A particle in a wavy disc with the harmonics 1 and 2

A hard wall follows (1.5ρ cos t, ρ sin t), with ρ = 1 + 0.2 cos t − 0.2 cos 2t. Bound the lowest eigenvalue λ of the continuum −∇² inside.

Bounds, including those on the sums u and v, are rounded outwards (lower ones down, upper ones up). Percentages come from the printed bounds.

The area is 1.56π, so Faber–Krahn gives λ ≥ 3.707. In polar coordinates, these two sums solve −∇²ψ = k²ψ exactly, for k = 1.87 and 2:

u = J₀(1.87r) + 0.39 J₁(1.87r) cos θ + 0.13 J₂(1.87r) cos 2θ + 0.11 J₃(1.87r) cos 3θ
v = J₀(2r) + 0.58 J₁(2r) cos θ + 0.03 J₂(2r) cos 2θ + 0.15 J₃(2r) cos 3θ

Along the part of the wall that symmetry doesn't repeat, with each term rounded to four decimals and left out if that gives zero:

t | r, θ | u on the wall | v on the wall
0° | 1.500, 0.0° | −0.1871 + 0.1591 + 0.0621 + 0.0301 = 0.0642 | −0.2601 + 0.1967 + 0.0146 + 0.0464 = −0.0024
15° | 1.501, 10.1° | −0.1880 + 0.1564 + 0.0583 + 0.0260 = 0.0527 | −0.2609 + 0.1931 + 0.0137 + 0.0400 = −0.0141
30° | 1.494, 21.1° | −0.1824 + 0.1499 + 0.0460 + 0.0135 = 0.0270 | −0.2558 + 0.1860 + 0.0108 + 0.0208 = −0.0382
45° | 1.455, 33.7° | −0.1516 + 0.1412 + 0.0236 − 0.0054 = 0.0078 | −0.2281 + 0.1795 + 0.0056 − 0.0084 = −0.0514
60° | 1.375, 49.1° | −0.0830 + 0.1222 − 0.0085 − 0.0213 = 0.0094 | −0.1639 + 0.1618 − 0.0020 − 0.0332 = −0.0373
75° | 1.275, 68.1° | 0.0105 + 0.0761 − 0.0402 − 0.0196 = 0.0268 | −0.0731 + 0.1047 − 0.0098 − 0.0309 = −0.0091
90° | 1.200, 90.0° | 0.0860 − 0.0525 = 0.0335 | 0.0025 − 0.0129 = −0.0104
105° | 1.167, 111.9° | 0.1198 − 0.0812 − 0.0368 + 0.0160 = 0.0178 | 0.0368 − 0.1154 − 0.0091 + 0.0255 = −0.0622
120° | 1.146, 130.9° | 0.1426 − 0.1439 − 0.0071 + 0.0141 = 0.0057 | 0.0602 − 0.2056 − 0.0018 + 0.0225 = −0.1247
135° | 1.094, 146.3° | 0.1971 − 0.1860 + 0.0182 + 0.0029 = 0.0322 | 0.1165 − 0.2690 + 0.0045 + 0.0046 = −0.1434
150° | 1.012, 158.9° | 0.2866 − 0.2116 + 0.0316 − 0.0056 = 0.1010 | 0.2105 − 0.3113 + 0.0080 − 0.0090 = −0.1018
165° | 0.933, 169.9° | 0.3726 − 0.2226 + 0.0357 − 0.0086 = 0.1771 | 0.3021 − 0.3322 + 0.0091 − 0.0140 = −0.0350
180° | 0.900, 180.0° | 0.4078 − 0.2249 + 0.0361 − 0.0091 = 0.2099 | 0.3400 − 0.3373 + 0.0092 − 0.0148 = −0.0029

A fine grid with a bound on the second derivative proves u ≥ 0.0055 and v ≤ −0.0024 on the whole wall. As v(0) = 1, a nodal domain of v lies inside, so λ ≤ 2² = 4. If u were negative somewhere inside, that nodal domain would have the level 1.87², and so by Faber–Krahn an area of at least 1.653π. The area 1.56π is too small. So u is positive, and by Barta λ ≥ 1.87² = 3.4969, which falls short of the first bound. Linear programs for the coefficients, which must leave a margin for the gaps in the grid, give:

highest order | lower | upper | gap/upper | time
0 | 2.56 | 7.15 | 64% | 0.2 s
1 | 3.39 | 4.17 | 19% | 0.4 s
2 | 3.49 | 4.06 | 14% | 0.4 s
4 | 3.63 | 3.85 | 5.7% | 0.5 s
7 | 3.68 | 3.80 | 3.2% | 0.7 s
11 | 3.719 | 3.762 | 1.1% | 1.0 s
17 | 3.730 | 3.751 | 0.56% | 1.6 s

The best lower bound, 3.730, beats Faber–Krahn by 0.62%.